Smearing bounds for an electron gas in two bands

Point charges Z fill space on a rigid background of charge density −3/(4πr_s³), with Coulomb forces, in Hartree units. We bound the ground-state energy per particle, ε, at r_s = 0.3, 2, 10 and 80.

Species | Fixed share | Z | Principal masses | Statistics
A | 0.5 | 1 | 1, 1, 5 | Fermi, eight flavours
B | 0.5 | 1 | 2 | Fermi, eight flavours

Bounds are rounded outwards (lower ones down, upper ones up), and each species' trial energy is rounded up. Gaps come from the printed numbers.

Following Lieb and Narnhofer, smear each charge over a radius R, with a share Q(y) of it within yR. By Newton's theorem that lowers the repulsion, and with the self-energies Z²α/R added the electrostatic energy is positive. Here α = (1 + ∫₀¹Q²/y² dy)/2. The background costs ZβR²/(2r_s³) more, with β = ∫₀¹y² dQ. The best R = r_s∛(Zα/β) bounds the potential energy by −cZ^(5/3)/r_s, where c = (3/2)∛(α²β).

(a) The density ∝ (1 + 3y²)(1 − y²)/y² has Q = (15/16)y + (5/8)y³ − (9/16)y⁵, so Q²/y² = 225/256 + (75/64)y² − (85/128)y⁴ − (45/64)y⁶ + (81/256)y⁸. Then 2α = 1 + 225/256 + 25/64 − 17/128 − 45/448 + 9/256 = 29/14, and β = 5/16 + 3/8 − 45/112 = 2/7. So ∛(α/β) = 1.536 and c ≤ 1.0114.

(b) The density ∝ y(1 + 2y²)(1 − y²)² has Q = (10/3)y⁴ − 5y⁸ + (8/3)y¹⁰, so Q²/y² = (100/9)y⁶ − (100/3)y¹⁰ + (160/9)y¹² + 25y¹⁴ − (80/3)y¹⁶ + (64/9)y¹⁸. Then 2α = 1 + 100/63 − 100/33 + 160/117 + 5/3 − 80/51 + 64/171 = 1354880/969969, and β = 20/9 − 4 + 20/9 = 4/9. So ∛(α/β) = 1.163 and c ≤ 0.9011.

(c) The density ∝ y³(1 − y⁵) has Q = (11/5)y⁶ − (6/5)y¹¹, so Q²/y² = (121/25)y¹⁰ − (132/25)y¹⁵ + (36/25)y²⁰. Then 2α = 1 + 11/25 − 33/100 + 12/175 = 33/28, and β = 33/20 − 66/65 = 33/52. So ∛(α/β) = 0.9756 and c ≤ 0.9061.

The uniform ball has α = β = 3/5 and c = 9/10, the best of these. Ideal Fermi seas, with the masses' geometric mean, bound the kinetic energy by (0.5 × 0.16154 + 0.5 × 0.13812)/r_s² = 0.14983/r_s². From above, fermions take the best of a Fermi sea, a polarized one and a polarized determinant of Gaussians on a bcc lattice. The species are either mixed but independent, or apart in neutral domains, and the table has each one's energy per particle.

r_s | 0.3 | 2 | 10 | 80
ε ≥, (a) | −1.707 | −0.4683 | −0.09965 | −0.01262
ε ≥, (b) | −1.339 | −0.4131 | −0.08862 | −0.01125
ε ≥, (c) | −1.356 | −0.4156 | −0.08912 | −0.01131
ε ≥, uniform balls | −1.336 | −0.4126 | −0.08851 | −0.01123
A mixed | 1.073 (sea) | −0.0680 (sea) | −0.04251 (crystal) | −0.00761 (crystal)
B mixed | 0.772 (sea) | −0.0909 (polarized) | −0.04741 (crystal) | −0.00784 (crystal)
ε ≤, mixed | 0.923 | −0.0794 | −0.04496 | −0.00772
A apart | 1.939 (sea) | −0.0724 (sea) | −0.04912 (crystal) | −0.00939 (crystal)
B apart | 1.475 (sea) | −0.0895 (sea) | −0.05611 (crystal) | −0.00971 (crystal)
ε ≤, apart | 1.707 | −0.0809 | −0.05261 | −0.00955
best gap/(0.9/r_s) | 75% | 74% | 40% | 15%